Which orbitals give the best lower bound from a few operators: one C–H σ bond and one lone pair of the anion [CH-]1CCC1 with its C1–H5 bond stretched to 2.70 Å

The anion C₄H₇⁻ (SMILES [CH-]1CCC1, with its heavy atoms numbered from the left), with its C1–H5 bond stretched from 1.13 to 2.70 Å. We keep 4 electrons in 3 atom-centred combinations of RHF/6-31G* orbitals, and freeze the other 28. They are 1 = sp(C1), 2 = p(C1→H5), 3 = s(H5).

Let a_p and b_p remove an up and a down electron from orbital p, and E_pq = a_p†a_q + b_p†b_q. Then H = Σ h_pq E_pq + ½ Σ (pq|rs) (E_pq E_rs − δ_qr E_ps) is defined by these rounded integrals, with h_pq = h_qp and (pq|rs) = (qp|rs) = (rs|pq). Any others are set to zero. That can drop small repulsion integrals. With that and the rounding, this H is only a model of the active space. Energies are in millihartree.
h11 = −1329, h22 = −1089, h33 = −890, h12 = −60, h13 = −14, h23 = −23
(11|11) = 646, (11|22) = 540, (11|33) = 199, (22|22) = 599, (22|33) = 219, (33|33) = 549
(12|12) = 78, (23|23) = 5
(11|12) = −3, (11|13) = −2, (11|23) = −22, (22|12) = 15, (22|23) = −24, (33|12) = 26, (33|23) = −5
(12|13) = −4, (12|23) = 4

E₀ is the lowest energy of this finite-basis H for N↑ = 2 up and N↓ = 2 down electrons. Write u_p = a_p†a_p and d_p = b_p†b_p for the occupations. ⟨H⟩ is linear in the moments, the expectation values of normal-ordered products, which make up the reduced density matrices (RDMs). As H is real, we can take the state to be real, so that a product and its adjoint have the same moment. We also average every state over exchanging up and down, so that ⟨d1⟩ = ⟨u1⟩ and so on. Minimizing ⟨H⟩ over all values of the moments that meet a chosen set of necessary conditions is a semidefinite program, and gives a lower bound (the variational 2-RDM method, or bootstrap).

The N-representability conditions that we impose are:
- Sum rules: ⟨(N↑ − 2)X⟩ = ⟨(N↓ − 2)X⟩ = 0, where X is 1, a_p†a_q or b_p†b_q.
- Box bounds: a product of occupations has a moment between 0 and 1, and any other moment is within ±0.5.
- ⟨A†A⟩ ≥ 0 for each single operator A that is a product of one or two creators or annihilators.
- The square O†O has ⟨O†O⟩ ≥ 0 for every real combination O of the operators in a chosen basis, so that their moment matrix ⟨A†B⟩ is positive semidefinite. It has a block for each way of changing N↑ and N↓, up to exchanging them: a†a (with b†b and 1), a†b, aa, ba, a†a†, a†b†, a and a†. Complete blocks give the P (pair), Q (hole pair) and G (particle–hole) conditions. With only two holes, Q alone would already be exact.

This H is small enough to diagonalize, so we do that first. To make a trial state, we take the main kets of the exact lowest state, and optimize and round their amplitudes. This trial state, which we don't normalize, gives an upper bound. In its kets, pq creates the singlet pair a_p†b_q† + a_q†b_p†, and pp creates a_p†b_p†.
ψ = 50|11 33⟩ + 24|11 23⟩ − 7|22 33⟩ + 4|11 22⟩ − |13 22⟩
Its energy is U ≈ −2523.757, and its correlation energy, counted from the determinant of its most occupied natural orbitals, is 16.9. The orbitals hold 1.97, 0.35 and 1.68 electrons. By the gap we mean U minus the lower bound, and by a gain or loss a rise or fall of the lower bound. We also solve with complete blocks beforehand, and use that bound and E₀ to judge our progress and decide when to stop.

We start with an empty basis. The bound is then −2921.

A complete block is the same condition in any orbitals, but a few operators are not, and nor are the box bounds. We add up to 14 operators in these orbitals, and then start again in localized orbitals that span the same space. To set that budget, we made a first run in each set of orbitals, not shown here. Each could go past 14 operators while its gap was still large, but had to stop once it had 26 or more. They added 15 and 13 respectively. We took the smallest number, but at least 14. At each step we look for single operators or small groups that would rule out the current minimizer, and shortlist them, mainly by cheap estimates that use ψ. We try each candidate by solving again, and keep the one that raises the bound most per operator. Those that we show or work through are picked afterwards: the winner, and a sample that favours large gains and violations. Choices are made before rounding, and ties or very near ties are broken arbitrarily. Gains, losses and computed bounds follow from the rounded gaps, so a very small gain or loss shows as zero. Moments, matrix entries, weights and other diagnostics are each rounded from unrounded values, so they can disagree in the last digits, or show as zero when small. Numbers are computed in floating point unless they are called proved. Proved bounds are rounded outwards, and the windows between them come from the printed numbers, as do percentages. By the minimizer we mean the optimal moments, taken near their analytic centre if they aren't unique.

The dual solution is a certificate: it writes ⟨H⟩ as the bound plus nonnegative terms, such as weighted squares. A term's slack is its value in ψ, so the slacks add up to the gap and show where the bound, or ψ, falls short. In a tight certificate, an operator's square can therefore have a large weight only if the operator nearly annihilates ψ. A certificate's split into squares isn't unique, so squares that we quote in different places can come from different splits.

Step 1. The gap is 397. We try 22 candidates, and show 10.
Terms with most slack, taking at most one from each block: 156(0.5 + ⟨a1†b2†b1a2⟩) has 78; 156(0.5 + ⟨a1†b1†b2a2⟩) has 63; 80(0.5 − ⟨d1a1†a2⟩) has 39.
(a) The minimizer has ⟨a1†b2†b1a2⟩ = −0.5 (0.00 in ψ; coefficient 156 in ⟨H⟩, counting every term with this moment), ⟨a1†b2†b3a2⟩ = −0.5 (0.00 in ψ; coefficient 16 in ⟨H⟩), ⟨u2a1†a3⟩ = 0.5 (0.00 in ψ; coefficient −16 in ⟨H⟩), ⟨u2⟩ = 0, ⟨u1u2⟩ = 0 and ⟨u2u3⟩ = 0. For O = a1†a2 + a3†a2 + b1†b2,
⟨O†O⟩ = 2[⟨u2⟩ − ⟨u1u2⟩] + [⟨u2⟩ − ⟨u2u3⟩] − 2⟨u2a1†a3⟩ + 2⟨a1†b2†b1a2⟩ + 2⟨a1†b2†b3a2⟩ = 0.00 + 0.00 − 1.00 − 1.00 − 1.00 = −3.00, against 0.18 in ψ.
Adding a1†a2, a3†a2 and b1†b2 would constrain ⟨a1†b2†b1a2⟩, ⟨u2a1†a3⟩ and ⟨a1†b2†b3a2⟩, whose box-bound terms have slack 78 + 18 + 8 = 104. They gain 122.
(b) The minimizer has ⟨d3a1†a2⟩ = −0.5 (0.00 in ψ; coefficient 104 in ⟨H⟩), ⟨a1†a2⟩ = 0.25 (0.01 in ψ; coefficient −240 in ⟨H⟩), ⟨u1⟩ = 1, ⟨u1d3⟩ = 1 and ⟨u2d3⟩ = 0. For O = a3†b1 − a3†b2,
⟨O†O⟩ = [⟨u1⟩ − ⟨u1d3⟩] + [⟨u2⟩ − ⟨u2d3⟩] − 2[⟨a1†a2⟩ − ⟨d3a1†a2⟩] = 0.00 + 0.00 − 1.50 = −1.50, against 0.15 in ψ.
Adding a3†b1 and a3†b2 would constrain ⟨d3a1†a2⟩, whose box-bound term has slack 18. They gain 26.
(c) The minimizer has ⟨u1d2⟩ = 0 (0.16 in ψ). For O = a1†b2† + a2†b1†,
⟨O†O⟩ = 2[1 − ⟨u1⟩ − ⟨u2⟩ + ⟨u1d2⟩] + 2⟨a1†b2†b1a2⟩ = 0.00 − 1.00 = −1.00, against 0 in ψ.
Adding a1†b2† and a2†b1† would constrain ⟨a1†b2†b1a2⟩, whose box-bound term has slack 78. They gain 78.
Gains from other candidates: a1†a2, d1 and b1†b2 → 113; a1†a2, d1 and d3 → 56; a1†a2 and b1†b2 → 78; a1†b1 and a2†b2 → 78; a1†b2 and a2†b1 → 66; a2†b2, a3†b1 and a3†b2 → 72; b2a1 and b1a2 → 75.
We keep a1†a2, a3†a2 and b1†b2. The new certificate has a3†a2 in the square of a1†a2 + 0.82 a3†a2 + 0.22 b1†b2, with weight 44, and its cross terms with a3†a2 supply all of the coefficient 16 of ⟨a1†b2†b3a2⟩ in ⟨H⟩.

Step 2. The gap is 275.2. We try 22 candidates, and show 7.
(a) The minimizer has ⟨u2⟩ = 0 (0.17 in ψ), ⟨a2†a3⟩ = 0.5 (0.35 in ψ; coefficient −92 in ⟨H⟩) and ⟨u2u3⟩ = 0. For O = a3†a2 − 0.4,
⟨O†O⟩ = [⟨u2⟩ − ⟨u2u3⟩] + 0.16 − 0.8⟨a2†a3⟩ = 0.00 + 0.16 − 0.40 = −0.24, against 0.041 in ψ.
Adding the constant would constrain ⟨a2†a3⟩, whose box-bound term has slack 15. It gains 41.1.
(b) The minimizer has ⟨d3a1†a2⟩ = −0.5 (0.00 in ψ; coefficient 104 in ⟨H⟩), ⟨u3⟩ = 1, ⟨u1u2⟩ = 0 and ⟨a1†b2†b3a2⟩ = 0. For O = a3†a2 − b1†b2 − 0.7 u3,
⟨O†O⟩ = [⟨u2⟩ − ⟨u2u3⟩] + [⟨u2⟩ − ⟨u1u2⟩] + 0.49⟨u3⟩ − 2⟨a1†b2†b3a2⟩ − 1.4⟨a2†a3⟩ + 1.4⟨d3a1†a2⟩ = 0.00 + 0.00 + 0.49 + 0.00 − 0.70 − 0.70 = −0.91, against 0.10 in ψ.
Adding u3 would constrain ⟨d3a1†a2⟩ and ⟨a2†a3⟩, whose box-bound terms have slack 18 + 15 = 33. It gains 74.4.
Gains from other candidates: d1 → 63.7; b2†b1 → 68.0; d2 → 42.0; d2 and b2†b3 → 87.0; a1†b2 and a2†b1 → 60.8.
We keep u3, which counts the up electrons in s(H5). The operator u3 − 2.3 a3†a2 takes an electron from the combination of orbitals φ3 − 2.3φ2 (where φ_p is orbital p), which holds only 0.02 up electrons. So its square averages to only 0.081 in ψ, against 0.84 for u3 alone. The new certificate has u3 in the square of a3†a2 − 0.53 u3 − 0.23 b1†b2 + 0.11 a1†a2, with weight 194, and its cross terms with u3 supply 47 of the coefficient 104 of ⟨d3a1†a2⟩ in ⟨H⟩.

Step 3. The gap is 200.8. We try 22 candidates, and show 10.
Terms with most slack: 156(0.5 + ⟨a1†b1†b2a2⟩) has 63; 76(0.5 − ⟨d2a2†a3⟩) has 36.
(a) The minimizer has ⟨a1†b1†b2a2⟩ = −0.5 (−0.09 in ψ; coefficient 156 in ⟨H⟩), ⟨u1⟩ = 0.99, ⟨u2⟩ = 0.21 and ⟨u1u2⟩ = 0.21. For O = b1†b2 + 0.5 a2†a1,
⟨O†O⟩ = [⟨u2⟩ − ⟨u1u2⟩] + 0.25[⟨u1⟩ − ⟨u1u2⟩] + ⟨a1†b1†b2a2⟩ = 0.00 + 0.20 − 0.50 = −0.30, against 0.13 in ψ.
Adding a2†a1 would constrain ⟨a1†b1†b2a2⟩, whose box-bound term has slack 63. It gains 63.5.
(b) The minimizer has ⟨d1a1†a2⟩ = 0.5 (0.01 in ψ; coefficient −12 in ⟨H⟩), ⟨u3⟩ = 0.79, ⟨u1d3⟩ = 0.79 and ⟨u3a1†a2⟩ = −0.03. For O = a1†a2 − 0.7 d1 + 0.5 u3,
⟨O†O⟩ = [⟨u2⟩ − ⟨u1u2⟩] + 0.49⟨u1⟩ + 0.25⟨u3⟩ − 1.4⟨d1a1†a2⟩ + ⟨u3a1†a2⟩ − 0.7⟨u1d3⟩ = 0.00 + 0.49 + 0.20 − 0.70 − 0.03 − 0.55 = −0.59, against 0.13 in ψ.
Adding d1 would constrain ⟨d1a1†a2⟩ and ⟨d1a2†a3⟩, whose box-bound terms have slack 34 + 10 = 44. It gains 40.4.
(c) The minimizer has ⟨a1†b2†b1a3⟩ = 0.5 (0.00 in ψ; coefficient −16 in ⟨H⟩) and ⟨u1u3⟩ = 0.79. For O = a1†a2 − b1†b3,
⟨O†O⟩ = [⟨u2⟩ − ⟨u1u2⟩] + [⟨u3⟩ − ⟨u1u3⟩] − 2⟨a1†b2†b1a3⟩ = 0.00 + 0.00 − 1.00 = −1.00, against 0.03 in ψ.
Adding b1†b3 would constrain ⟨a1†b2†b1a3⟩, whose box-bound term has slack 8. It gains 7.9.
Gains from other candidates: u1 → 34.7; u1 and b3†b2 → 56.0; b2†b1 → 63.0; d2 → 31.7; a1†b2 and a2†b1 → 53.7; b1a1, b2a2 and b2a3 → 69.7; a1†b1† and a2†b2† → 62.8.
We keep a2†a1, which moves an electron from sp(C1) to p(C1→H5). To see why b1†b2 and a2†a1 go together, note that b1†b2|22 33⟩ = a2†a1|11 33⟩. These kets have amplitudes −7 and 50 in ψ, so they cancel in b1†b2 + 0.14 a2†a1. Its square averages to 0.0033 in ψ, against 0.013 for b1†b2 alone. The new certificate has a2†a1 in the square of b1†b2 + 0.24 a1†a2 + 0.24 a2†a1 + 0.09 a3†a2 + …, with weight 331, and its cross terms with a2†a1 supply all of the coefficient 156 of ⟨a1†b1†b2a2⟩ in ⟨H⟩.

Step 4. The gap is 137.3. We try 22 candidates, and show 12.
Terms with most slack: 76(0.5 − ⟨d2a2†a3⟩) has 36; 72(0.5 − ⟨d1a1†a2⟩) has 36; 68(0.5 − ⟨d1a2†a3⟩) has 10.
(a) The minimizer has ⟨a2†b3†b2a3⟩ = −0.5 (0.15 in ψ; coefficient 10 in ⟨H⟩), ⟨u1⟩ = 0.95, ⟨u2⟩ = 0.23, ⟨u2u3⟩ = 0.05, ⟨u1a2†a3⟩ = 0.38 and ⟨d1a2†a3⟩ = 0.5. For O = a3†a2 + 0.9 b3†b2 − 0.6 d1,
⟨O†O⟩ = 1.81[⟨u2⟩ − ⟨u2u3⟩] + 0.36⟨u1⟩ + 1.8⟨a2†b3†b2a3⟩ − 1.2⟨d1a2†a3⟩ − 1.08⟨u1a2†a3⟩ = 0.33 + 0.34 − 0.90 − 0.60 − 0.41 = −1.24, against 0.13 in ψ.
Adding d1 and b3†b2 would constrain ⟨d1a1†a2⟩, ⟨d1a2†a3⟩, ⟨a1†b3†b2a2⟩ and ⟨a2†b3†b2a3⟩, whose box-bound terms have slack 36 + 10 + 8 + 7 = 61. They gain 73.3, and separately they gain 39.6 and 9.1.
(b) The minimizer has ⟨d1a1†a2⟩ = 0.5 (0.01 in ψ; coefficient −12 in ⟨H⟩), ⟨u1u2⟩ = 0.18 and ⟨u2a1†a3⟩ = −0.01. For O = a1†a2 + 0.7 a3†a2 − 0.7 d1,
⟨O†O⟩ = [⟨u2⟩ − ⟨u1u2⟩] + 0.49[⟨u2⟩ − ⟨u2u3⟩] + 0.49⟨u1⟩ − 1.4⟨u2a1†a3⟩ − 1.4⟨d1a1†a2⟩ − 0.98⟨d1a2†a3⟩ = 0.05 + 0.09 + 0.47 + 0.01 − 0.70 − 0.49 = −0.57, against 0.22 in ψ.
Adding d1 would constrain ⟨d1a1†a2⟩ and ⟨d1a2†a3⟩, whose box-bound terms have slack 36 + 10 = 46. It gains 39.6.
(c) The minimizer has ⟨d2a2†a3⟩ = 0.5 (0.03 in ψ; coefficient −96 in ⟨H⟩), ⟨u2d2⟩ = 0 and ⟨u2d3⟩ = 0.23. For O = b2a2 − 0.8 b2a3,
⟨O†O⟩ = ⟨u2d2⟩ + 0.64⟨u2d3⟩ − 1.6⟨d2a2†a3⟩ = 0.00 + 0.15 − 0.80 = −0.65, against 0.084 in ψ.
Adding b2a2 and b2a3 would constrain ⟨d2a2†a3⟩, whose box-bound term has slack 36. They gain 31.1.
Gains from other candidates: u1 and b3†b2 → 65.2; a2†a3, d1 and b3†b2 → 82.7; d1 and b2†b3 → 57.3; d1, b2†b3 and b3†b2 → 91.8; b1†b3 → 14.8; b2†b1 → 8.6; b2†b3 → 11.0; b3†b1 → 13.6; a2†b2 and a3†b2 → 34.7.
We keep d1, which counts the down electrons in sp(C1). Note that a3†a2|11 23⟩ = d1|11 33⟩. These kets have amplitudes 24 and 50 in ψ, so they cancel in a3†a2 − 0.48 d1. Its square averages to 0.052 in ψ, against 0.16 for a3†a2 alone. The new certificate has d1 in the square of a3†a2 + 0.85 a1†a2 + 0.71 b1†b2 − 0.4 d1 + …, with weight 86, and its cross terms with d1 supply −68 of the coefficient −88 of ⟨d1a2†a3⟩ in ⟨H⟩.

In tables, O combines the new operators, and perhaps some already in the basis, so that its square has a negative average at the minimizer.

Step 5. The gap is 97.7. We try 22 candidates, and show 10.
The off-diagonal moments that lower the minimizer's energy most, relative to ψ, are ⟨d2a2†a3⟩ = 0.5 (0.03 in ψ; coefficient −96 in ⟨H⟩), ⟨a1†b1†b2a2⟩ = −0.17 (−0.09 in ψ; coefficient 156 in ⟨H⟩) and ⟨d2a1†a2⟩ = −0.14 (0.01 in ψ; coefficient 60 in ⟨H⟩).
add | O | ⟨O†O⟩ | in ψ | gain
1 | a1†a2 − 0.8 d1 + 0.8 | −0.10 | 0.022 | 4.7
a1†a3 | a1†a3 − b1†b2 | −0.92 | 0.027 | 11.9
d2 | a3†a2 − d2 | −0.46 | 0.28 | 20.0
b2†b3 | a1†a2 + 0.8 b2†b3 + 0.7 a3†a2 | −0.75 | 0.70 | 17.7
b3†b2 | a3†a2 + b3†b2 − 0.6 d1 | −1.2 | 0.15 | 33.7
d3 | a3†a2 − 0.8 d1 + 0.7 d3 | −0.36 | 0.17 | 17.9
a2†b2, a3†b2 | a3†b2 + 0.7 a2†b2 | −0.56 | 0.044 | 33.4
b2a2, b3a2 | b2a2 − 0.7 b3a2 | −0.56 | 0.064 | 29.2
b2a2, b2a3 | b2a2 − 0.7 b2a3 | −0.56 | 0.064 | 29.2
a1†b2†, a3†b1† | a1†b2† − a3†b1† | −1.0 | <0.01 | 7.9
We keep b3†b2, which moves an electron from p(C1→H5) to s(H5). The new certificate has b3†b2 in the square of b3†b2 − 0.95 d1 + 0.64 u3 + 0.13 a2†a1 + …, with weight 60, and its cross terms with b3†b2 supply all of the coefficient 16 of ⟨a1†b3†b2a2⟩ in ⟨H⟩.

Steps 6 to 10, showing only what we keep:
step | gap | add | O | ⟨O†O⟩ | in ψ | gain
6 | 64.0 | b2†b3 | a3†a2 + 0.9 b2†b3 − 0.7 d1 | −0.78 | 0.48 | 18.5
7 | 45.5 | b1†b3 | a1†a2 − b1†b3 | −0.93 | 0.027 | 15.8
8 | 29.73 | u2 | b1†b3 + 0.7 u2 | −0.50 | 0.10 | 7.59
9 | 22.14 | a2†b3†, a3†b3† | a3†b3† + 0.4 a2†b3† | −0.081 | 0.0084 | 13.71
10 | 8.43 | a1†b1†, a2†b2† | a1†b1† + 0.3 a2†b2† | −0.051 | 0.017 | 4.98

With 14 operators added, the bound is −2527.21 and the gap is 3.45.

The sum-of-squares certificate for the conditions that we chose, rounded to rational numbers and verified in exact arithmetic, proves E₀ ≥ −2527.21. These are some of its main squares:
weight | operator | slack
317 | b1†b2 + 0.25 a1†a2 − 0.21 b1†b3 + 0.15 a2†a1 + … | 0.92
133 | b3†b2 − 0.38 u3 + 0.23 b2†b3 − 0.15 d1 + … | 1.44
77 | a3†a2 − 0.43 u3 + 0.21 a1†a2 + 0.15 b2†b3 + … | 0.46
Since b1†b2 puts an electron into the nearly full sp(C1), it nearly annihilates ψ, and its square averages to only 0.013 there.

With the trial state, we have proved −2527.21 ≤ E₀ ≤ −2523.75, a window of 3.46, or 20% of ψ's correlation energy. Our earlier diagonalization gave E₀ ≈ −2523.79, so the lower bound is off by 3.42 and the upper by 0.04.

Now take localized orbitals. In terms of the first set of orbitals χ, they are:
1 = sp(C1) ≈ χ1
2 = σ(C1–H5) ≈ 0.35χ2 + 0.94χ3
3 = σ*(C1–H5) ≈ 0.94χ2 − 0.35χ3
The integrals are rounded afresh, so E₀ may change a little:
h11 = −1329, h22 = −929, h33 = −1049, h12 = −34, h13 = −50, h23 = −83
(11|11) = 646, (11|22) = 227, (11|33) = 512, (22|22) = 471, (22|33) = 285, (33|33) = 546
(12|12) = 8, (13|13) = 71, (23|23) = 71
(11|12) = −4, (11|23) = 96, (22|12) = 9, (22|13) = 26, (22|23) = −87, (33|12) = 3, (33|13) = 13, (33|23) = 82
(12|13) = 22

As before, we first diagonalize H, solve with complete blocks, and make a trial state:
ψ = 100|11 22⟩ − 12|22 33⟩ − 10|11 33⟩ + 5|11 23⟩ − 2|12 33⟩
Its energy is U ≈ −2522.604, and its correlation energy, counted from its first ket, is 15.6. The orbitals hold 1.97, 1.97 and 0.05 electrons, each rounded separately.

With the same starting basis, the bound is −3534.

Step 1. The gap is 1011. We try 22 candidates, and show 9.
Terms with most slack: 366(0.5 + ⟨d1a2†a3⟩) has 199; 366(0.5 − ⟨d2a2†a3⟩) has 165; 310(0.5 + ⟨d3a2†a3⟩) has 153.
Off the diagonal, the energy is lowered most by ⟨d1a2†a3⟩ = −0.5 (0.04 in ψ; coefficient 384 in ⟨H⟩), ⟨d3a2†a3⟩ = −0.5 (0.00 in ψ; coefficient 328 in ⟨H⟩) and ⟨d2a2†a3⟩ = 0.5 (0.05 in ψ; coefficient −348 in ⟨H⟩).
add | O | ⟨O†O⟩ | in ψ | gain
u2, b2†b3 | b2†b3 − 0.4 u2 | −0.24 | 0.13 | 112
a1†b1, a2†b2, a2†b3 | a2†b2 + a2†b3 − 0.9 a1†b1 | −3.3 | <0.01 | 532
a2†b2, a2†b3 | a2†b2 + a2†b3 | −1.5 | <0.01 | 493
a2†b2, a2†b3, a3†b3 | a2†b2 + a2†b3 − 0.9 a3†b3 | −3.3 | <0.01 | 556
a2†b3, a3†b3 | a2†b3 − a3†b3 | −1.0 | <0.01 | 155
b3a1, b1a2, b1a3 | b3a1 + b1a3 + 0.6 b1a2 | −1.8 | 0.43 | 215
a1†b1†, a1†b3†, a3†b1† | a1†b1† − 0.9 a1†b3† − 0.9 a3†b1† | −3.5 | 0.01 | 99
a1†b2†, a1†b3† | a1†b2† + a1†b3† | −0.50 | <0.001 | 183
a2†b1†, a3†b1† | a2†b1† + a3†b1† | −0.50 | <0.001 | 183
We keep a2†b2 and a2†b3. Since a2†b3 puts an electron into the nearly full σ(C1–H5), it nearly annihilates ψ, and its square averages to only 0.010 there. The new certificate has a2†b3 in the square of a2†b3 + 0.97 a2†b2, with weight 376.

Step 2. The gap is 518. We try 22 candidates, and show 9.
Terms with most slack: 142(0.5 + ⟨a2†b3†b2a3⟩) has 71; 142(0.5 + ⟨a1†b3†b1a3⟩) has 71.
(a) The minimizer has ⟨a2†b3†b2a3⟩ = −0.5 (0.00 in ψ; coefficient 142 in ⟨H⟩), ⟨u2⟩ = 1, ⟨u3⟩ = 0, ⟨u2d2⟩ = 1 and ⟨u3d3⟩ = 0. For O = a2†b2 − a3†b3,
⟨O†O⟩ = [⟨u2⟩ − ⟨u2d2⟩] + [⟨u3⟩ − ⟨u3d3⟩] + 2⟨a2†b3†b2a3⟩ = 0.00 + 0.00 − 1.00 = −1.00, against 0.01 in ψ.
Adding a3†b3 would constrain ⟨a2†b3†b2a3⟩ and ⟨d3a2†a3⟩, whose box-bound terms have slack 71 + 28 = 99. It gains 63.
(b) The minimizer has ⟨d1a1†a3⟩ = 0.5 (0.00 in ψ; coefficient 0 in ⟨H⟩), ⟨d3a1†a3⟩ = −0.5 (0.00 in ψ; coefficient 52 in ⟨H⟩), ⟨a1†b3†b1a3⟩ = −0.5 (0.00 in ψ; coefficient 142 in ⟨H⟩), ⟨u1⟩ = 1, ⟨u1d1⟩ = 1, ⟨u1d3⟩ = 0 and ⟨a1†a3⟩ = −0.25. For O = a1†b1 + a1†b3 − 0.9 a3†b3,
⟨O†O⟩ = [⟨u1⟩ − ⟨u1d1⟩] + [⟨u3⟩ − ⟨u1d3⟩] + 0.81[⟨u3⟩ − ⟨u3d3⟩] + 2[⟨a1†a3⟩ − ⟨d1a1†a3⟩] + 1.8⟨a1†b3†b1a3⟩ + 1.8⟨d3a1†a3⟩ = 0.00 + 0.00 + 0.00 − 1.50 − 0.90 − 0.90 = −3.30, against 0.02 in ψ.
Adding a1†b1, a1†b3 and a3†b3 would constrain ⟨a2†b3†b2a3⟩, ⟨a1†b3†b1a3⟩, ⟨a1†b2†b1a3⟩, ⟨d3a2†a3⟩ and 4 more, whose box-bound terms have slack 71 + 71 + 44 + 28 + 46 = 260. They gain 198, and separately they gain 39, 11 and 63.
(c) The minimizer has ⟨a1†b2†b1a3⟩ = −0.5 (0.00 in ψ; coefficient 88 in ⟨H⟩) and ⟨u1d2⟩ = 1. For O = a1†b2† + a3†b1†,
⟨O†O⟩ = [1 − ⟨u1⟩ − ⟨u2⟩ + ⟨u1d2⟩] + [1 − ⟨u1⟩ − ⟨u3⟩ + ⟨u1d3⟩] + 2⟨a1†b2†b1a3⟩ = 0.00 + 0.00 − 1.00 = −1.00, against less than 0.01 in ψ.
Adding a1†b2† and a3†b1† would constrain ⟨a1†b2†b1a3⟩, whose box-bound term has slack 44. They gain 44.
Gains from other candidates: a2†a3 and b2†b3 → 35; a1†b1 → 39; a2†b1 → 36; b3a1 and b1a3 → 35; a1†b1† and a2†b3† → 44; a1†b2†, a1†b3† and a3†b1† → 143.
We keep a1†b1, a1†b3 and a3†b3.

Step 3. The gap is 320. We try 22 candidates, and show 11.
(a) The minimizer has ⟨u3⟩ = 1 (0.03 in ψ), ⟨u2d2⟩ = 0 (0.98 in ψ), ⟨a2†b2†b3a3⟩ = −0.5 (−0.10 in ψ; coefficient 142 in ⟨H⟩), ⟨u2⟩ = 0.5 and ⟨u3d3⟩ = 1. For O = a2†b2† + a3†b3†,
⟨O†O⟩ = [1 − 2⟨u2⟩ + ⟨u2d2⟩] + [1 − 2⟨u3⟩ + ⟨u3d3⟩] + 2⟨a2†b2†b3a3⟩ = 0.00 + 0.00 − 1.00 = −1.00, against 0.79 in ψ.
Adding a2†b2† and a3†b3† would constrain ⟨a2†b2†b3a3⟩, whose box-bound term has slack 57. They gain 71.
(b) The minimizer has ⟨a1†b1†b2a2⟩ = −0.5 (0.01 in ψ; coefficient 16 in ⟨H⟩), ⟨u1d1⟩ = 0 (0.99 in ψ), ⟨u1⟩ = 0.5 and ⟨a1†b1†b3a3⟩ = −0.5. For O = a1†b1† + a2†b2† + a3†b3†,
⟨O†O⟩ = [1 − 2⟨u1⟩ + ⟨u1d1⟩] + [1 − 2⟨u2⟩ + ⟨u2d2⟩] + [1 − 2⟨u3⟩ + ⟨u3d3⟩] + 2⟨a1†b1†b2a2⟩ + 2⟨a1†b1†b3a3⟩ + 2⟨a2†b2†b3a3⟩ = 0.00 + 0.00 + 0.00 − 1.00 − 1.00 − 1.00 = −3.00, against 0.59 in ψ.
Adding a1†b1†, a2†b2† and a3†b3† would constrain ⟨a2†b2†b3a3⟩, ⟨a1†b1†b3a3⟩ and ⟨a1†b1†b2a2⟩, whose box-bound terms have slack 57 + 54 + 8 = 119. They gain 150.
(c) The minimizer has ⟨d2a1†a3⟩ = −0.5 (0.00 in ψ; coefficient 104 in ⟨H⟩), ⟨d1a1†a2⟩ = 0.5 (0.00 in ψ; coefficient −16 in ⟨H⟩), ⟨u1d2⟩ = 0.5, ⟨u2d3⟩ = 0.5, ⟨a1†a3⟩ = 0 and ⟨a1†b2†b1a3⟩ = −0.5. For O = a2†b1 + 0.7 a1†b1 − 0.7 a2†b3,
⟨O†O⟩ = [⟨u1⟩ − ⟨u1d2⟩] + 0.49[⟨u1⟩ − ⟨u1d1⟩] + 0.49[⟨u3⟩ − ⟨u2d3⟩] − 1.4⟨d1a1†a2⟩ − 1.4[⟨a1†a3⟩ − ⟨d2a1†a3⟩] + 0.98⟨a1†b2†b1a3⟩ = 0.00 + 0.25 + 0.25 − 0.70 − 0.70 − 0.49 = −1.39, against 0.01 in ψ.
Adding a2†b1 would constrain ⟨a1†b1†b3a2⟩, ⟨d1a1†a2⟩, ⟨a1†a2⟩ and ⟨d2a1†a3⟩, whose box-bound terms have slack 45 + 26 + 13 + 4 = 88. It gains 69.
Gains from other candidates: a3†a2 and b2†b3 → 28; a1†b2 → 65; a3†b2 → 52; a1†b1† and a1†b3† → 31; a1†b1† and a3†b2† → 44; a1†b1† and a3†b3† → 71; a2†b2† and a2†b3† → 86; a2†b2† and a3†b2† → 86.
We keep a2†b1, which moves an electron from sp(C1) to σ(C1–H5) and flips its spin.

Step 4. The gap is 250.9. We try 22 candidates, and show 10.
Terms with most slack: 142(0.5 + ⟨a2†b2†b3a3⟩) has 57; 142(0.5 + ⟨a1†b1†b3a3⟩) has 54.
(a) The minimizer has ⟨u3⟩ = 0.77 (0.03 in ψ), ⟨a2†b3†b2a3⟩ = −0.33 (0.00 in ψ; coefficient 142 in ⟨H⟩), ⟨u2⟩ = 0.5 and ⟨u2d3⟩ = 0.5. For O = a2†b3† + a3†b2†,
⟨O†O⟩ = 2[1 − ⟨u2⟩ − ⟨u3⟩ + ⟨u2d3⟩] + 2⟨a2†b3†b2a3⟩ = 0.46 − 0.66 = −0.20, against 0.010 in ψ.
Adding a2†b3† and a3†b2† gains 12.4.
(b) The minimizer has ⟨d1a2†a3⟩ = −0.49 (0.04 in ψ; coefficient 384 in ⟨H⟩), ⟨u1d3⟩ = 0.5 (0.01 in ψ), ⟨u1d2⟩ = 0.5 and ⟨a2†a3⟩ = 0.12. For O = a1†b2 − 0.8 a1†b3,
⟨O†O⟩ = [⟨u2⟩ − ⟨u1d2⟩] + 0.64[⟨u3⟩ − ⟨u1d3⟩] − 1.6[⟨a2†a3⟩ − ⟨d1a2†a3⟩] = 0.00 + 0.17 − 0.98 = −0.81, against 0.023 in ψ.
Adding a1†b2 would constrain ⟨d2a1†a2⟩ and ⟨a1†b1†b2a2⟩, whose box-bound terms have slack 22 + 8 = 30. It gains 120.5.
(c) The minimizer has ⟨u2d2⟩ = 0 (0.98 in ψ), ⟨a2†b2†b3a3⟩ = −0.5 (−0.10 in ψ; coefficient 142 in ⟨H⟩) and ⟨u3d3⟩ = 0.54. For O = b2a2 + 0.6 b3a3,
⟨O†O⟩ = ⟨u2d2⟩ + 0.36⟨u3d3⟩ + 1.2⟨a2†b2†b3a3⟩ = 0.00 + 0.19 − 0.60 = −0.41, against 0.88 in ψ.
Adding b2a2 and b3a3 would constrain ⟨a2†b2†b3a3⟩, whose box-bound term has slack 57. They gain 45.8.
Gains from other candidates: a2†a3 and b3†b2 → 20.6; a3†a1 and b1†b3 → 35.6; a3†b1 → 54.2; a1†b1†, a2†b2† and a3†b3† → 150.0; a1†b2† and a1†b3† → 109.0; a2†b1† and a3†b1† → 109.0; a2†b2† and a3†b3† → 71.0.
We keep a1†b2, which moves an electron from σ(C1–H5) to sp(C1) and flips its spin. The new certificate has a1†b2 in the square of a1†b2 − 0.5 a1†b3 + 0.17 a3†b3 − 0.11 a1†b1 + …, with weight 205, and its cross terms with a1†b2 supply 204 of the coefficient 384 of ⟨d1a2†a3⟩ in ⟨H⟩.

Step 5. The gap is 130.4. We try 22 candidates, and show 8.
(a) The minimizer has ⟨d2a1†a3⟩ = −0.5 (0.00 in ψ; coefficient 104 in ⟨H⟩), ⟨u2⟩ = 1, ⟨u1d2⟩ = 1 and ⟨u2d3⟩ = 0. For O = a1†b2 − 0.4 a3†b2,
⟨O†O⟩ = [⟨u2⟩ − ⟨u1d2⟩] + 0.16[⟨u2⟩ − ⟨u2d3⟩] + 0.8⟨d2a1†a3⟩ = 0.00 + 0.16 − 0.40 = −0.24, against 0.17 in ψ.
Adding a3†b2 would constrain ⟨a2†b2†b3a3⟩ and ⟨d2a1†a3⟩, whose box-bound terms have slack 57 + 2 = 59. It gains 42.2.
(b) The minimizer has ⟨a1†b1†b3a3⟩ = −0.5 (−0.12 in ψ; coefficient 142 in ⟨H⟩), ⟨u1⟩ = 1, ⟨u3⟩ = 0 and ⟨u1u3⟩ = 0. For O = b1†b3 + 0.4 a3†a1,
⟨O†O⟩ = [⟨u3⟩ − ⟨u1u3⟩] + 0.16[⟨u1⟩ − ⟨u1u3⟩] + 0.8⟨a1†b1†b3a3⟩ = 0.00 + 0.16 − 0.40 = −0.24, against 0.077 in ψ.
Adding a3†a1 and b1†b3 would constrain ⟨a1†b1†b3a3⟩, whose box-bound term has slack 54. They gain 25.2.
Gains from other candidates: u1, a1†a3 and b3†b1 → 28.7; a3†b1 → 38.4; b1a1 and b3a3 → 10.9; a1†b1†, a2†b2† and a3†b3† → 123.6; a1†b3† and a3†b3† → 3.8; a2†b2† and a3†b3† → 61.2.
We keep a3†b2, which moves an electron from σ(C1–H5) to σ*(C1–H5) and flips its spin.

Steps 6 to 9, showing only what we keep:
step | gap | add | O | ⟨O†O⟩ | in ψ | gain
6 | 88.2 | a1†b1†, a3†b3† | a1†b1† + 0.8 a3†b3† | −0.66 | 0.45 | 67.0
7 | 21.21 | a2†b2† | a2†b2† + 0.5 a3†b3† | −0.17 | 0.16 | 18.65
8 | 2.562 | a3†b1 | a1†b3 + a2†b3 − 0.2 a3†b1 − 0.2 a3†b2 | −0.051 | 0.024 | 2.239
9 | 0.323 | a2†b3† | a2†b3† − 0.8 a2†b2† | −0.014 | 0.0009 | 0.291

With 13 operators added, the bound is −2522.636 and the gap is 0.032. We stop here, because little is left to gain in this way.

The sum-of-squares certificate for the conditions that we chose, rounded to rational numbers and verified in exact arithmetic, proves E₀ ≥ −2522.636. These are some of its main squares:
weight | operator | slack
626 | a2†b2† − 0.36 a2†b3† + 0.09 a3†b3† + 0.08 a1†b1† | 0.001
332 | a1†b1† + 0.12 a3†b3† + 0.08 a2†b3† | 0.002
195 | a1†b3 − 0.29 a1†b2 − 0.26 a2†b1 + 0.14 a2†b3 + … | 0.005
Note that a2†b2†|11 33⟩ = a3†b3†|11 22⟩. These kets have amplitudes −10 and 100 in ψ, so they cancel in a2†b2† + 0.1 a3†b3†. Its square averages to 0 in ψ, against 0.010 for a2†b2† alone.

With the trial state, we have proved −2522.636 ≤ E₀ ≤ −2522.603, a window of 0.033, or 0.21% of ψ's correlation energy. Our earlier diagonalization gave E₀ ≈ −2522.6358, so the lower bound is off by 0.0002 and the upper by 0.0328.

Each set of orbitals has its own trial state, and complete blocks would leave them gaps of 0.030 and 0.032. So to compare them, we give how far each gap is above that:
operators added, at most | atom-centred orbitals | localized orbitals
0 | 397 | 1011
3 | 275.2 | 518
6 | 97.7 | 250.9
8 | 45.5 | 88.2
11 | 22.11 | 2.530
14 | 3.42 | 0.000
The search in localized orbitals stopped at 13 operators, so its column can't improve beyond that.